Bazley's bounds for two electrons on a ring

Two spin-polarized electrons on a ring have H = ½(p₁² + p₂²) + V, with V = 5/r along the chord r, for unit radius. For a radius of 5 bohr the energy is E/25 hartree. E is the second level with total angular momentum 0.

Bounds are rounded outwards (lower ones down, upper ones up). Gaps and other percentages come from the printed numbers.

Write the state as f(r) times the free state with momenta −1 and 1. On f, H = 1 + K + V, and means ⟨…⟩ have the weight r²(4 − r²)^(1/2) on [0, 2]. Here Krᵏ = ¼k(k + 4) rᵏ − k(k + 1) rᵏ⁻², so Kr² = −6 + 3r² and Kr⁴ = −20r² + 8r⁴. ⟨Krᵏ⟩ = 0 and ⟨r⟩ = μ = (64/15)/π ≈ 1.358122 give ⟨r⁻¹⟩ = (5/8)μ, ⟨r²⟩ = 2, ⟨r³⟩ = (16/7)μ, ⟨r⁴⟩ = 5, ⟨r⁵⟩ = (128/21)μ, ⟨r⁶⟩ = 14, ⟨r⁷⟩ = (4096/231)μ, ⟨r⁸⟩ = 42 and ⟨r⁹⟩ = (163840/3003)μ.

K has eigenfunctions f₀ = 1, f₁ = 1 − (1/2)r² and f₂ = 1 − (4/3)r² + (1/3)r⁴, at 0, 3 and 8, and ⟨f₁²⟩ = ⟨1 − r² + (1/4)r⁴⟩ = 1 − 2 + 5/4 = 1/4 and ⟨f₂²⟩ = ⟨1 − (8/3)r² + (22/9)r⁴ − (8/9)r⁶ + (1/9)r⁸⟩ = 1 − 16/3 + 110/9 − 112/9 + 14/3 = 1/9. If P projects on the first n, Schwarz's inequality gives Bazley's V ≥ P(PV⁻¹P)⁻¹P. K plus this smaller operator is an n × n matrix with all other levels untouched, so its levels are lower bounds. V⁻¹ = r/5 needs
⟨f₀|r|f₀⟩ = ⟨r⟩ = μ
⟨f₀|r|f₁⟩ = ⟨r − (1/2)r³⟩ = μ − (8/7)μ = −(1/7)μ
⟨f₁|r|f₁⟩ = ⟨r − r³ + (1/4)r⁵⟩ = μ − (16/7)μ + (32/21)μ = (5/21)μ
⟨f₀|r|f₂⟩ = ⟨r − (4/3)r³ + (1/3)r⁵⟩ = μ − (64/21)μ + (128/63)μ = −(1/63)μ
⟨f₁|r|f₂⟩ = ⟨r − (11/6)r³ + r⁵ − (1/6)r⁷⟩ = μ − (88/21)μ + (128/21)μ − (2048/693)μ = −(5/99)μ
⟨f₂|r|f₂⟩ = ⟨r − (8/3)r³ + (22/9)r⁵ − (8/9)r⁷ + (1/9)r⁹⟩ = μ − (128/21)μ + (2816/189)μ − (32768/2079)μ + (163840/27027)μ = (15/143)μ.
Normalized, V⁻¹ ≈ [[0.2716, −0.07761, −0.01293], [−0.07761, 0.2587, −0.08231], [−0.01293, −0.08231, 0.2564]], which is inverted before rounding.
For n = 2, inverting and adding K gives [[4.027, 1.208], [1.208, 7.228]], with second eigenvalue 5.6275 + √(1.6005² + 1.208²) ≈ 7.633 < 8, so E − 1 ≥ 7.632.
For n = 3, inverting and adding K gives [[4.1289, 1.4534, 0.6748], [1.4534, 7.8169, 1.6195], [0.6748, 1.6195, 12.4536]], with second eigenvalue 7.679 < 15, so E − 1 ≥ 7.678.

From above, ⟨1/r − (1/2)r⟩ = (5/8)μ − (1/2)μ = (1/8)μ and ⟨1/r − r + (1/4)r³⟩ = (5/8)μ − μ + (4/7)μ = (11/56)μ give the Ritz matrix [[4.244, 1.698], [1.698, 8.335]], with second eigenvalue 6.2895 + √(2.0455² + 1.698²) ≈ 8.948. Here are the bounds on E − 1, with gaps relative to V's shift of this level, about 4.72.
n | lower | upper | gap
2 | 7.632 | 8.949 | 28%
3 | 7.678 | 7.755 | 1.6%
4 | 7.696 | 7.732 | 0.76%
8 | 7.7134 | 7.7202 | 0.14%
16 | 7.7175 | 7.7190 | 0.032%
32 | 7.71847 | 7.71881 | 0.0072%
The last step divides the gap by 0.032/0.0072 ≈ 4.4 ≈ 2^2.1, and 92% of the rest is the lower bound's, measured from the middle of the final enclosure. Even functions miss the cusp f′(0)/f(0) = 5/2. Inner projections and Rayleigh–Ritz on 6 powers of r, odd ones included (20 ms), give 7.7187826583 ≤ E − 1 ≤ 7.7187826599. Altogether 8.7187826583 ≤ E ≤ 8.7187826599.